Quantum free energy of scalar vibrations on the body-centred cubic lattice with two types of bond at T = 1/10

The infinite body-centred cubic lattice has a site at each integer (r₁,r₂,r₃). Sites that differ by (1,0,0) or (0,1,0) share a bond of type 1, and those that differ by (0,0,1) or (1,1,1) share a bond of type 2. Each site has one displacement u, with mass 1. Bonds have energy ½κ(u − u′)², with κ = 2 on type 1 and 1 on type 2. With ħ and Boltzmann's constant 1, bound W, the excess of the quantum over the classical free energy per mode.

Bounds are rounded outwards (lower ones down, upper ones up), and the gaps between them come from the printed numbers.

W is the mean of g = T ln(sinh y/y), y = 5√x, over the eigenvalues x = ω² of D, the matrix of force constants. As a sum of T ln(1 + x/ν²) over Matsubara frequencies ν, g(x) has derivatives of alternating sign. The largest absolute row sum of D is 24, so x ≤ 24.

Summing the squares in a row of Dᵏ gives the diagonal of D²ᵏ.
D²: 12² + 4×2² + 4×1² = 164; D⁴: 164² + 4×48² + 4×24² + 2×10² + 6×8² + 12×4² + 2×2² + 4×1² = 39204; D⁶: 2448² + 4×972² + 4×513² + 2×360² + 6×288² + 12×144² + 2×72² + 16×36² + 4×27² + 4×24² + 8×18² + 8×12² + 4×8² + 8×6² + 4×3² + 4×1² = 11870864.

For k = 0, 1, …, the moments mₖ = ⟨xᵏ⟩ begin 1, 12, 164, 2448, 39204, 665712, 11870864, 220423488. The means of (24 − x)xᵏ begin 12, 124, 1488, 19548, 275184, 4106224.

A Gauss, Radau or Lobatto rule replaces the spectrum by a few weighted nodes with the same moments up to order K, fixing none, one or both ends of x's range as nodes. The others are the roots of a polynomial that is orthogonal under the weight which vanishes at those ends. The rule integrates a Hermite interpolant of g, whose remainder has one sign, so rules with a node at 0 give lower bounds and the others upper bounds.
K = 1: Lobatto gives (1/2) g(0) + (1/2) g(24), so W ≥ 1.030.
   Gauss gives g(12), so W ≤ 1.378.
K = 2: Radau gives (5/41) g(0) + (36/41) g(41/3), so W ≥ 1.306.
   Radau gives (36/41) g(31/3) + (5/41) g(24) ≈ 1.107 + 0.251, so W ≤ 1.358.
K = 3: Lobatto gives (5/72) g(0) + (31/36) g(12) + (5/72) g(24) ≈ 0 + 1.186 + 0.143, so W ≥ 1.329.
   Gauss, from the roots of x² − 24x + 124, gives 0.5000 g(12 − 2√5) + 0.5000 g(12 + 2√5) ≈ 0.5203 + 0.8295, so W ≤ 1.350.
K = 4: Radau, from the roots of 155x² − 4311x + 27297, gives 0.03608 g(0) + 0.6509 g(9.750) + 0.31300 g(18.063) ≈ 0 + 0.7922 + 0.5478, so W ≥ 1.3400.
   Radau, from the roots of 155x² − 3129x + 13113, gives 0.31300 g(5.9367) + 0.650911 g(14.2504) + 0.036085 g(24) ≈ 0.28137 + 0.99224 + 0.07435, so W ≤ 1.3480.
K = 5: Lobatto, from the roots of 31x² − 744x + 4041, gives (197/8082) g(0) + 0.4756 g(8.306) + 0.47562 g(15.694) + (197/8082) g(24) ≈ 0 + 0.5255 + 0.7671 + 0.0502, so W ≥ 1.3428.
   Gauss, from the roots of 5x³ − 180x² + 1863x − 5076, gives 0.16835 g((60 − 3√165)/5) + (197/297) g(12) + 0.16835 g((60 + 3√165)/5) ≈ 0.12338 + 0.91373 + 0.30982, so W ≤ 1.3470.
K = 6: Radau, from the roots of 249993x³ − 10062769x² + 122713092x − 441001179, gives 0.01532 g(0) + 0.2789 g(6.494) + 0.589575 g(13.2367) + 0.11621 g(20.521) ≈ 0 + 0.26506 + 0.86061 + 0.21890, so W ≥ 1.3445.
   Radau, from the roots of 249993x³ − 7936727x² + 71688084x − 163861317, gives 0.1162 g(3.479) + 0.58958 g(10.763) + 0.27890 g(17.506) + 0.01532 g(24) ≈ 0.0744 + 0.7613 + 0.4793 + 0.0316, so W ≤ 1.3466.

Gaps are relative to the last row's midpoint, W ≈ 1.35, and some odd K are skipped.
K | W ≥ | W ≤ | gap/W
6 | 1.3445 | 1.3466 | 0.16%
7 | 1.3451 | 1.3464 | 0.096%
8 | 1.34558 | 1.34625 | 0.050%
10 | 1.34588 | 1.34614 | 0.019%
12 | 1.34599 | 1.34610 | 0.0081%
14 | 1.346031 | 1.346079 | 0.0036%
16 | 1.346048 | 1.346072 | 0.0018%
These rules and 16 exact moments took 0.09 s. The Wigner–Kirkwood series begins 5 − 1025/18 + 85000/63 − 1134375/28 ≈ −39216, with growing terms. Over a range of T, K = 8 gives:
T | W ≥ | W ≤
2/5 | 0.850848 | 0.850856
1/5 | 1.13494 | 1.13512
1/10 | 1.34558 | 1.34625
1/20 | 1.4852 | 1.4865
1/40 | 1.5723 | 1.5739

The derivatives of √x and ln x alternate too, so the K = 16 rules put the zero-point energy per mode at 1.69547 ≤ ⟨ω⟩/2 ≤ 1.69569. For the classical free energy T⟨ln(ω/T)⟩ they give only the upper bound 0.3497, since the lower rule has a node at ω = 0.